Stretching zero-point energy of trifluoromethyl formate

Consider the 7 bonds of trifluoromethyl formate (SMILES O=COC(F)(F)F), with the dihedral O–C–O–C near 0°, leaving out all other motion: 1 is C–O (1.188 Å, a = 2.26 Å⁻¹); 2 is C–O (1.376 Å, a = 2.29 Å⁻¹); 3 is C–O (1.381 Å, a = 2.11 Å⁻¹); 4 and 5 are C–F (1.329 Å, a = 2.13 Å⁻¹); 6 is C–F (1.325 Å, a = 2.12 Å⁻¹); 7 is C–H (1.108 Å, a = 1.93 Å⁻¹). With Δrᵢ a bond's extension and aᵢ its Morse parameter, let xᵢ = aᵢΔrᵢ ∈ ℝ, pᵢ = −i∂/∂xᵢ and yᵢ = 1 − exp(−xᵢ). Wilson's kinetic matrix and B3LYP/def2-SVP force constants, rounded and without couplings under 0.4%, give symmetric matrices g and f. In cm⁻¹, H = p·gp + y·fy, with

p·gp = 12.6p₁² + 12.9p₂² + 10.9p₃² + 10.4(p₄² + p₅²) + 10.3p₆² + 67.5p₇² − 8.5p₁p₂ − 7.4p₁p₇ − 5.1p₂p₃ − 3.7p₂p₇ − 4.6(p₃p₄ + p₃p₅) − 3.6p₃p₆ − 4.1(p₄p₅ + p₄p₆ + p₅p₆),
y·fy = 74800y₁² + 25800y₂² + 32700y₃² + 37000(y₄² + y₅²) + 38500y₆² + 35200y₇² + 13000y₁y₂ − 3100y₁y₃ + 1500(y₁y₄ + y₁y₅) + 700y₁y₆ + 4200y₁y₇ + 6300y₂y₃ − 2000(y₂y₄ + y₂y₅) − 1200y₂y₆ + 2700y₂y₇ + 8700(y₃y₄ + y₃y₅) + 9300y₃y₆ − 620y₃y₇ + 9000y₄y₅ + 9400(y₄y₆ + y₅y₆).

Bound its lowest eigenvalue E. All claims are about this model, not about experiment.

Bounds, including any figure marked "at least", are rounded outwards (lower ones down, upper ones up); within lower bounds, ε and d·η/2 are rounded up, and the bonds' energies down. The percentages below come from the printed numbers.

Uncoupled, each bond would be a Morse oscillator with energy √(gᵢᵢfᵢᵢ) − gᵢᵢ/4, in all 967.664 + 573.681 + 594.293 + 2·617.722 + 627.147 + 1524.553 = 5522.782. Since |2gᵢⱼpᵢpⱼ| ≤ ε(gᵢᵢpᵢ² + gⱼⱼpⱼ²) for ε = |gᵢⱼ|/√(gᵢᵢgⱼⱼ), and likewise for f, paying for the cross terms leaves the shares (0.539, 0.387, 0.18, 0.386, 0.386, 0.432, 0.81) of the gᵢᵢ and (0.742, 0.612, 0.465, 0.579, 0.579, 0.591, 0.904) of the fᵢᵢ. So E ≥ 612.25 + 279.51 + 172.23 + 2·292.25 + 317.07 + 1305.34 = 3270.9, and with one quantum in bond 3 the next level is at least 3612.42.

Completing a square with any vector field F(x) gives p·gp ≥ div F − F·g⁻¹F. Take F = N(y − η) for a matrix N with diagonal d, so that div F = Σdᵢ(1 − yᵢ), and put η = f⁻¹d/2. What remains is a quadratic form, and

E ≥ tr N − d·η/2 whenever f − Nᵀg⁻¹N ⪰ 0.

For N = diag(778.6, 379, 370.2, 438.9, 438.9, 466, 1438.8) that matrix has the pivots 18800, 11600, 14700, 12200, 10300, 5930, 9.78, and E ≥ 4310.4 − 20.72. The choice N = √(gf) makes the matrix vanish. Its trace is half the sum of the harmonic frequencies 868.1, 1096.2, 1223.2, 1272.2, 1286.3, 1908.7, 3083.1, which before their rounding is at least 5368.91. It has d = (948.86, 538.04, 559.23, 591.07, 591.07, 603.33, 1537.32) and η = (0.00503, 0.00793, 0.00582, 0.00596, 0.00596, 0.00575, 0.0213), whose unrounded values give d·η/2 ≤ 27.77.

From above, take the product of exp(−bᵢ(1 − mᵢ)xᵢ + bᵢyᵢ), with b = (77.05, 44.72, 54.77, 59.65, 59.65, 61.14, 22.84) and means ⟨y⟩ = m = (0.00512, 0.00864, 0.00622, 0.00626, 0.00626, 0.00599, 0.0213). Its energy is 2749.41 (kinetic) + 2749.08 (variances) + 29.01 (m·fm). Ritz's method multiplies it by polynomials in y. Each distance below is to the best opposite bound, 5341.14 or 5341.90, relative to the anharmonic correction 27.77.

method | bound | distance | time
N diagonal | ≥ 4289.68 | 3790% | 50 ms
N on bonds that meet (27 entries) | ≥ 5241.9 | 360% | 60 ms
N full (49 entries) | ≥ 5341.14 | 2.7% | 30 ms
degree 0 (1 function) | ≤ 5527.6 | 671% | 70 ms
degree 2 (36 functions) | ≤ 5364.1 | 83% | 70 ms
degree 4 (330 functions) | ≤ 5344.7 | 13% | 80 ms
degree 6 (1716 functions) | ≤ 5342.3 | 4.2% | 100 ms
degree 8 (6435 functions) | ≤ 5341.90 | 2.7% | 300 ms

Temple's inequality cannot start, since 3612.42 is 1730 below the trial energy. So 5341.14 ≤ E ≤ 5341.90 for trifluoromethyl formate, and the uncoupled value is too high by at least 180.

Forcing some entries of N to zero, and maximizing its trace again, shows what the 5 kinds of pair with the largest |NᵢⱼNⱼᵢ| are worth; the loss is the fall in the lower bound. Couplings are relative to the geometric mean of the diagonal, and the correlation of the y's is the Ritz state's.

pairs | bonds | in g | in f | correlation | loss
(1,2) | C–O, C–O | −0.333 | 0.148 | −0.239 | 140
(1,7) | C–O, C–H | −0.127 | 0.041 | −0.078 | 95
(3,4) (3,5) | C–O, C–F | −0.216 | 0.125 | −0.166 | 120
(4,5) | C–F, C–F | −0.197 | 0.122 | −0.152 | 75
(4,6) (5,6) | C–F, C–F | −0.198 | 0.125 | −0.153 | 110

For other masses, recalculate the full N, and the Ritz value at degree 8 with b and m adapted to the new g. A deuteron on bond 7 makes g₇₇ = 36.37 and 4932.97 ≤ E ≤ 4933.74.

Gaps and ratios use the printed bounds unless stated. Intermediate decimals and uncertified values are each rounded from full precision. The final lower bound is that of the full N, kept to eight decimals.